Sharing out the kinetic energy in H₈⁷⁺ as a heptagonal pyramid

Nuclei 1–7 (charge 1) are at height z = 0, 0.69 from the z axis, at azimuths 0°, 360/7°, …, 2160/7°; nucleus 8 (charge 1) is at (0,0,0.6). They are held fixed. An electron in ℝ³, at distances r₁, …, r₈ from them, has H = −½Δ − 1/r₁ − … − 1/r₈ in atomic units. How well do fragments of fewer than 8 nuclei bound its ground energy E from below?

Bounds are rounded outwards (lower ones down, upper ones up). Gaps, and the percentages of them closed, come from the printed bounds.

The point group C₇v makes the sites within {1–7} equivalent. The distances are
site | to 1 | to 2 | to 3 | to 4 | to 5 | to 6 | to 7 | to 8
1 | 0 | 0.599 | 1.08 | 1.35 | 1.35 | 1.08 | 0.599 | 0.914
8 | 0.914 | 0.914 | 0.914 | 0.914 | 0.914 | 0.914 | 0.914 | 0

If H is an average of Hamiltonians with charges on fewer sites, E is at least the average of their ground energies, since H's ground state is a trial state for each of these fragments. If each fragment's weight is shared among its images under C₇v, it's enough to match the total charges 7 on {1–7} and 1 on {8}. Single atoms do best with charge 8 each and the weights 7/8 and 1/8, which gives E ≥ −32. For more sites, a search with linear programs picks weights, and charges in steps of 0.5. Beyond pairs it skips some sets of sites, favouring the most spread out. Pairs are certified in spheroidal coordinates, larger fragments by Birman–Schwinger.

With nearest-neighbour pairs:
−½Δ − 4/r₁ − 4/r₂ (sites 0.599 apart) ≥ −16.23, weight 3/4
−½Δ − 4/r₁ − 4/r₈ (sites 0.914 apart) ≥ −13.27, weight 1/4
The charges add up: (3/4)(8) + (1/4)(4) = 7 on {1–7}; (1/4)(4) = 1 on {8}. So E ≥ −(3/4)(16.23) − (1/4)(13.27) ≥ −15.49.

With all pairs:
−½Δ − 4/r₁ − 4/r₄ (sites 1.35 apart) ≥ −11.28, weight 3/4
−½Δ − 4/r₁ − 4/r₈ (sites 0.914 apart) ≥ −13.27, weight 1/4
The charges add up: (3/4)(8) + (1/4)(4) = 7 on {1–7}; (1/4)(4) = 1 on {8}. So E ≥ −(3/4)(11.28) − (1/4)(13.27) ≥ −11.78.

With triples:
−½Δ − 3/r₁ − 2.5/r₃ − 3/r₅ (sites 1.08, 1.35, 1.08 apart) ≥ −10.00, weight 8/15
−½Δ − 2.5/r₁ − 2.5/r₄ − 2/r₈ (sites 1.35, 0.914, 0.914 apart) ≥ −8.22, weight 1/3
−½Δ − 3/r₁ − 3/r₄ − 2.5/r₈ ≥ −10.72, weight 2/15
The charges add up: (8/15)(8.5) + (1/3)(5) + (2/15)(6) = 7 on {1–7}; (1/3)(2) + (2/15)(2.5) = 1 on {8}. So E ≥ −(8/15)(10.00) − (1/3)(8.22) − (2/15)(10.72) ≥ −9.51.

With quadruples:
−½Δ − 1.5/r₁ − 2/r₂ − 2.5/r₄ − 2.5/r₆ (sites 0.599, 1.35, 1.08, 1.08, 1.35, 1.08 apart) ≥ −9.57, weight 3/8
−½Δ − 2/r₁ − 2/r₃ − 2/r₅ − 1.5/r₈ (sites 1.08, 1.35, 0.914, 1.08, 0.914, 0.914 apart) ≥ −8.37, weight 1/2
−½Δ − 2/r₁ − 2/r₃ − 2.5/r₅ − 2/r₈ ≥ −9.96, weight 1/8
The charges add up: (3/8)(8.5) + (1/2)(6) + (1/8)(6.5) = 7 on {1–7}; (1/2)(1.5) + (1/8)(2) = 1 on {8}. So E ≥ −(3/8)(9.57) − (1/2)(8.37) − (1/8)(9.96) ≥ −9.02.

All 8 nuclei together, with 17 Sturmian shells each, give −8.6301 ≤ E ≤ −8.6287 in 3.2 s. Gaps are measured from −8.6287.
fragments | site sets tried | lower | gap/(−E) | previous gap closed | added time
atoms | 2 | −32 | 271% | – | –
nearest-neighbour pairs | 2 | −15.49 | 80% | 71% | 90 ms
all pairs | 4 | −11.78 | 37% | 54% | 0.1 s
triples | 5 | −9.51 | 10% | 72% | 18 s
quadruples | 5 | −9.02 | 4.5% | 56% | 20 s

By weight, the chosen pairs are 1.24 apart, against 0.986 over all 28 pairs. Searching again without one pair and its equivalents takes −11.78 to −12.92 for {1,8} and −12.56 for {1,4}. The pair bound lets each fragment choose its own state, with these uncertified moments:
state | ⟨−½Δ⟩ | ⟨1/r⟩ at 1–7 | ⟨1/r⟩ at 8
{1,4}, charges 4, 4 | 7.16 | 2.30 | –
{1,8}, charges 4, 4 | 7.11 | 2.55 | 2.55
all 8 | 2.2 | 1.34 | 1.49
On average they pay 7.15 of kinetic energy for 18.9 of attraction, where the real state pays 2.2 for 10.8.

The nuclei repel by at least 31.03, so the −15.49 from nearest-neighbour pairs, unlike the atoms' bound, puts this geometry above −0.5, the energy of hydrogen and 7 distant bare nuclei.